The order of the low levels of two electrons on two charges 3/2 at R = 0.8 bohr

Two electrons move in the continuum around fixed point charges: X(1) and X(2) are a distance R apart, where R = 0.8. In atomic units Ĥ = h₁ + h₂ + 1/r₁₂, with h = −∇²/2 − (3/2)/r_X(1) − (3/2)/r_X(2). Energies omit the Coulomb energy among the centres, (9/4)/0.8 = 2.8125. The point group is D∞h, of whose rotations about the z axis only multiples of 45° are used to sort the states. Levels are numbered 1¹Σg⁺, 2¹Σg⁺, … in each sector. How much of their order can be proved?

Bounds are rounded outwards (lower ones down, upper ones up). Gaps come from the printed numbers.

The states of h below −0.23 are counted by the eigenvalues above 1 of its Birman–Schwinger kernel. Expanding that in 1300 Sturmians, with a bound on the rest, shows that eigenvalue number 31 is at most 0.914, so there are only 30: 6×σg + 4×σu + 4×πu + 2×πg + 2×δg + δu + φu. Gaussian orbitals |i⟩ approximate those, and 2×σu + 2×πu + δg + πg + 2×σg more allow for correlation. Bounds on their residuals prove h ≥ Σ eᵢ|i⟩⟨i| − 0.23(1 − P), where P projects on all 42. These are the main ones used below, with their radius about the centre of charge and their e:

orbital | √⟨r²⟩ | e
1σg | 0.830 | −3.0653
1σu | 1.55 | −1.3245
1πu | 1.97 | −1.0474
2σg | 2.63 | −0.9187
2σu | 4.1 | −0.5499
3σu | 7.6 | −0.3012

Without repulsion a configuration has its bare energy, the sum of its e. A state with an electron outside P is only known to lie above −3.0653 − 0.23 = −3.2953, a ceiling on every bound from these orbitals. Bazley's projection restores part of the repulsion: by Cauchy–Schwarz, 1/r₁₂ is at least the operator that is (Q r₁₂ Q)⁻¹ on a set Q of configurations and 0 elsewhere, so that replacement lowers every level. Here Q holds all 1764 products, and the true Ĥ in the same space gives upper bounds (17 s). Each gap is relative to the level's distance below the one-electron ion at −3.065.

level | leading configuration (uncertified) | its bare energy | lower | upper | gap
1¹Σg⁺ | (1σg)² 96% | −3.0653 − 3.0653 = −6.1306 | −5.044 | −4.985 | 3.1%
1³Σu⁺ | 1σg 1σu 94% | −3.0653 − 1.3245 = −4.3898 | −3.772 | −3.763 | 1.3%
1¹Σu⁺ | 1σg 1σu 76% | −3.0653 − 1.3245 = −4.3898 | −3.629 | −3.606 | 4.3%
1³Πu | 1σg 1πu 90% | −3.0653 − 1.0474 = −4.1127 | −3.591 | −3.586 | 0.96%
1³Σg⁺ | 1σg 2σg 92% | −3.0653 − 0.9187 = −3.9840 | −3.575 | −3.570 | 0.99%
1¹Πu | 1σg 1πu 80% | −3.0653 − 1.0474 = −4.1127 | −3.543 | −3.533 | 2.1%
2¹Σg⁺ | 1σg 2σg 80% | −3.0653 − 0.9187 = −3.9840 | −3.532 | −3.515 | 3.8%
2³Σu⁺ | 1σg 2σu 73% | −3.0653 − 0.5499 = −3.6152 | −3.335 | −3.330 | 1.9%
2¹Σu⁺ | 1σg 3σu 48% | −3.0653 − 0.3012 = −3.3665 | −3.308 | −3.299 | 3.8%

The same calculation puts every other level at −3.296 or above, so exactly 4·1 + 1·2 + 3·3 + 1·6 = 21 states lie lower, counting each level's spin and spatial degeneracy. The proved order is 1¹Σg⁺ < 1³Σu⁺ < 1¹Σu⁺ < 1³Πu < 1³Σg⁺ < 1¹Πu < 2¹Σg⁺ < 2³Σu⁺ < 2¹Σu⁺. Repulsion puts 1³Σg⁺ below 1¹Πu, although 1σg 2σg starts 0.1287 above 1σg 1πu.

Separate Temple–Lehmann bounds with correlated Gaussians narrow 1¹Σg⁺ to [−4.9907476, −4.99074575], 1³Σu⁺ to [−3.76463547, −3.76462857], 1¹Σu⁺ to [−3.6098688, −3.6098545] and 2¹Σg⁺ to [−3.519938, −3.519923].

Where one configuration makes up at least half of both a triplet and a singlet of the same symmetry, the best of these enclosures test Hund's rule. The means are those of the pure configuration in each spin:

configuration | levels | ⟨r₁₂⟩ | ⟨1/r₁₂⟩ | singlet − triplet | lower level
1σg 1σu | 1³Σu⁺, 1¹Σu⁺ | 1.76, 1.43 | 0.672, 0.976 | [0.15475977, 0.15478097] | triplet
1σg 1πu | 1³Πu, 1¹Πu | 2.05, 1.87 | 0.580, 0.705 | [0.043, 0.058] | triplet
1σg 2σg | 1³Σg⁺, 2¹Σg⁺ | 2.59, 2.55 | 0.449, 0.546 | [0.050062, 0.055077] | triplet